Lehmann's bounds on two ¹A′ levels of HeH₃³⁺ (butterfly, R = 1.5 bohr)

Two electrons move in the continuum around fixed nuclei: two equilateral triangles of side R share the edge H(1)–H(2) and have their tips at He and H(3), with a dihedral angle of 120°, where R = 1.5. In atomic units Ĥ = h₁ + h₂ + 1/r₁₂, with h = −∇²/2 − 1/r_H(1) − 1/r_H(2) − 2/r_He − 1/r_H(3). Energies omit the nuclear repulsion, 3·1/1.5 + 2·2/1.5 + 2/2.25 ≈ 5.556. The point group is Cs, with H(1) at (0.45, 0, 0.75), H(2) at (0.45, 0, −0.75), He at (−0.68, −0.65, 0) and H(3) at (0.45, 1.30, 0). In the sector ¹A′ (totally symmetric), the levels are E₀ ≤ E₁ ≤ …, with each multiplet counted once. Enclose the lowest few together.

Energy bounds are rounded outwards (lower ones and ρ down, upper ones up), and certified gaps are rounded up. The height above E₀ and its percentage come from the printed bounds.

The states of h below −1 are counted by the eigenvalues above 1 of its Birman–Schwinger kernel. Expanding that in 1540 Sturmians, with a bound on the rest, shows that eigenvalue number 14 is at most 0.941, so there are only 13: 9×a′ + 4×a″. Gaussian orbitals |i⟩ approximate those, and 4×a′ + a″ more allow for correlation. Bounds on their residuals prove h ≥ Σ eᵢ|i⟩⟨i| − 1(1 − P), where P projects on all 18. These are the main ones used below, with their radius about the centre of charge, their mean inverse distance from each kind of centre (which shows where they sit) and their e:

orbital | √⟨r²⟩ | ⟨1/r_H(1)⟩ | ⟨1/r_He⟩ | ⟨1/r_H(3)⟩ | e
1a′ | 1.10 | 0.82 | 1.76 | 0.54 | −3.924
2a′ | 1.36 | 0.89 | 1.00 | 0.91 | −2.875
3a′ | 1.69 | 0.70 | 0.63 | 0.78 | −2.119
4a′ | 2.2 | 0.58 | 0.61 | 0.67 | −1.667
5a′ | 2.4 | 0.48 | 0.64 | 0.49 | −1.557
6a′ | 2.4 | 0.50 | 0.53 | 0.52 | −1.358

Without repulsion a configuration has its bare energy, the sum of its e. A state with an electron outside P is only known to lie above −3.924 − 1 = −4.924, a ceiling on every bound from these orbitals. Bazley's projection restores part of the repulsion: by Cauchy–Schwarz, 1/r₁₂ is at least the operator that is (Q r₁₂ Q)⁻¹ on a set Q of configurations and 0 elsewhere, so that replacement lowers every level.

Alone in Q, a configuration is lifted by 1/⟨r₁₂⟩, which is less than its true ⟨1/r₁₂⟩, while the others stay at their bare energies. The lowest few are:

sector | configuration | bare | ⟨r₁₂⟩ | bare + 1/⟨r₁₂⟩ | ⟨1/r₁₂⟩
¹A′ | (1a′)² | −3.924 − 3.924 = −7.848 | 1.200 | −7.01 | 1.13
¹A′ | 1a′ 2a′ | −3.924 − 2.875 = −6.799 | 1.461 | −6.11 | 0.972
¹A′ | 1a′ 3a′ | −3.924 − 2.119 = −6.043 | 1.826 | −5.50 | 0.708
¹A′ | (2a′)² | −2.875 − 2.875 = −5.750 | 1.714 | −5.17 | 0.789
¹A′ | 1a′ 4a′ | −3.924 − 1.667 = −5.591 | 2.204 | −5.14 | 0.644
¹A′ | 1a′ 5a′ | −3.924 − 1.557 = −5.481 | 2.323 | −5.05 | 0.580
¹A′ | 1a′ 6a′ | −3.924 − 1.358 = −5.282 | 2.460 | −4.88 | 0.529

That projection supplies a ρ ≤ Eₙ. Take the lowest n Ritz functions ψ of K correlated Gaussians, with upper bounds λ and residuals r = (Ĥ − λ)ψ. If their matrix of (Ĥ − x)(Ĥ − ρ) has k negative eigenvalues, then at least k levels lie between x and ρ, so Eₙ₋ₖ > x. That is Lehmann's bound. Even with half its kinetic energy, h is certified to stay above −6.3. So with T the electrons' kinetic energy and any s > 0, Ĥ + c ≥ (T + s)/2 for c = 12.6 + s/2. Dividing the product by Ĥ + c gives a weighted bound, in which (ρ + c)μ takes the place of ‖r‖² when x is near λ, for a certified μ ≥ 2⟨r|(T + s)⁻¹|r⟩. For comparison, "one by one" estimates the gap from applying that to single functions from the top down, each taking as its ρ the better of the result for the level above and Bazley's bound on it.

¹A′ has 13·14/2 (a′⊗a′) + 5·6/2 (a″⊗a″) = 106 configurations. With Q made from the lowest orbitals:

orbitals | size of Q | E₀ ≥ | E₁ ≥ | E₂ ≥
1 | 1 | −7.015 | −6.799 | −6.043
2 | 3 | −6.994 | −6.058 | −6.043
3 | 4 | −6.988 | −6.056 | −6.043
4 | 7 | −6.984 | −6.054 | −5.591
6 | 16 | −6.964 | −6.032 | −5.478
9 | 27 | −6.962 | −6.026 | −5.470
13 | 55 | −6.957 | −6.016 | −5.455
15 | 76 | −6.931 | −5.999 | −5.454
18 | 106 | −6.921 | −5.985 | −5.433

Take n = 2, ρ = −5.433, s = 2 and c = 13.6. In brackets is each Ritz value's gap to its weighted lower bound, with both rounded outwards:

K | λ₀ | λ₁ | seconds
8 | −6.821 (0.880) | −5.839 (1.481) | 0.7
16 | −6.851 (0.180) | −5.878 (0.849) | 1.5
32 | −6.862 (0.044) | −5.901 (0.182) | 3.7
64 | −6.8654 (0.0083) | −5.905 (0.035) | 9.9
128 | −6.8659 (0.0013) | −5.9059 (0.0054) | 28
256 | −6.86599 (0.00017) | −5.90607 (0.00071) | 110

At K = 256, the certified gaps compare with the estimates from the matrix's diagonal alone:

level | ‖r‖²/(ρ − λ) | unweighted gap | μ(ρ + c)/(ρ − λ) | weighted gap | one by one
E₀ | 0.124/1.43299 ≈ 0.087 | 0.089 | 2.78×10⁻⁵·8.167/1.43299 ≈ 0.00016 | 0.00017 | 0.00022
E₁ | 0.133/0.47307 ≈ 0.28 | 0.28 | 4.10×10⁻⁵·8.167/0.47307 ≈ 0.00071 | 0.00071 | 0.00071

level | leading configurations (uncertified) | best enclosure | height above E₀
E₀ | (1a′)² 92%, 1a′ 2a′ 5% | [−6.86616, −6.86599] | —
E₁ | 1a′ 2a′ 85% | [−5.90678, −5.90607] | [0.95921, 0.96009] (±0.046%)